Squares of differential operators for a position-dependent mass

(a) On the line, with p = −i d/dx, let H = (1/2)px²p + p² + 4x⁴ + (1/2)x. Enclose E₀, the infimum of ⟨H⟩.
(b) As in (a), with H = px²p + p² + 4x⁴ + (1/2)x.

Bounds are rounded outwards (lower ones down, upper ones up). Gaps and percentages come from the rounded numbers as printed.

(a) H is real, so take ψ real. Products are reduced by parts: ∫fψψ′ = −½∫f′ψ².

The squares
  4‖x²ψ − (1/24)ψ′ − (7/24)ψ‖² = ⟨(1/144)p² + 4x⁴ − (7/3)x² + (1/3)x + 49/144⟩
  (1/2)‖xψ′‖² = ⟨(1/2)px²p⟩
  (143/144)‖ψ′ + (216/143)xψ + (5/143)ψ‖² = ⟨(143/144)p² + (324/143)x² + (15/143)x − 30863/20592⟩
  (29/429)‖xψ + (53/116)ψ‖² = ⟨(29/429)x² + (53/858)x + 2809/199056⟩
add up to ⟨H − 531/464⟩, so E₀ ≥ 531/464 > 1.144.

Mixing xψ′ into the squares does better:
  4‖x²ψ + (11/32)xψ′ − (1/32)ψ′ − (1/16)ψ‖² = ⟨(121/256)px²p − (11/128)pxp + (1/256)p² + 4x⁴ − (37/8)x² + (1/4)x + 13/128⟩
  (7/256)‖xψ′ + (11/7)ψ′ + (16/7)xψ + (6/7)ψ‖² = ⟨(7/256)px²p + (11/128)pxp + (121/1792)p² + (1/7)x² − (1/56)x − 13/128⟩
  (13/14)‖ψ′ + (227/104)xψ + (11/208)ψ‖² = ⟨(13/14)p² + (51529/11648)x² + (2497/11648)x − 13473/6656⟩
  (97/1664)‖xψ + (89/194)ψ‖² = ⟨(97/1664)x² + (89/1664)x + 7921/645632⟩
These add up to ⟨H − 6245/3104⟩, so E₀ ≥ 6245/3104 > 2.011.

The state e^(−7x²/6) has ⟨px²p⟩ = 3/4, ⟨p²⟩ = 7/6, ⟨x⁴⟩ = 27/196 and ⟨x⟩ = 0, so E₀ ≤ 3/8 + 7/6 + 27/49 = 2461/1176 < 2.093.

So 2.011 ≤ E₀ ≤ 2.093, a gap of 4.2% of the height above the least value of H's Weyl symbol (1.95). Numerically (uncertified) E₀ ≈ 2.0775. On the same scale the lower bounds 1.144 and 2.011 miss it by 48% and 3.4%, and the upper by 0.79%.

(b) The squares
  4‖x²ψ − (1/24)ψ′ − (7/24)ψ‖² = ⟨(1/144)p² + 4x⁴ − (7/3)x² + (1/3)x + 49/144⟩
  ‖xψ′‖² = ⟨px²p⟩
  (143/144)‖ψ′ + (216/143)xψ + (5/143)ψ‖² = ⟨(143/144)p² + (324/143)x² + (15/143)x − 30863/20592⟩
  (29/429)‖xψ + (53/116)ψ‖² = ⟨(29/429)x² + (53/858)x + 2809/199056⟩
add up to ⟨H − 531/464⟩, so E₀ ≥ 531/464 > 1.144.

Mixing xψ′ into the squares does better:
  4‖x²ψ + (23/48)xψ′ + (1/32)ψ‖² = ⟨(529/576)px²p + 4x⁴ − (11/2)x² − 43/768⟩
  (47/576)‖xψ′ + (24/47)xψ + (27/94)ψ‖² = ⟨(47/576)px²p + (1/47)x² − (67/1128)x − 201/12032⟩
  ‖ψ′ + (7/3)xψ + (1/8)ψ‖² = ⟨p² + (49/9)x² + (7/12)x − 445/192⟩
  (29/846)‖xψ − (81/232)ψ‖² = ⟨(29/846)x² − (9/376)x + 729/174464⟩
These add up to ⟨H − 26573/11136⟩, so E₀ ≥ 26573/11136 > 2.386.

The state e^(−7x²/6) has ⟨px²p⟩ = 3/4, ⟨p²⟩ = 7/6, ⟨x⁴⟩ = 27/196 and ⟨x⟩ = 0, so E₀ ≤ 3/4 + 7/6 + 27/49 = 1451/588 < 2.468.

So 2.386 ≤ E₀ ≤ 2.468, a gap of 4.0% of the height above the least value of H's Weyl symbol (2.07). Numerically (uncertified) E₀ ≈ 2.4547. On the same scale the lower bounds 1.144 and 2.386 miss it by 63% and 3.3%, and the upper by 0.64%.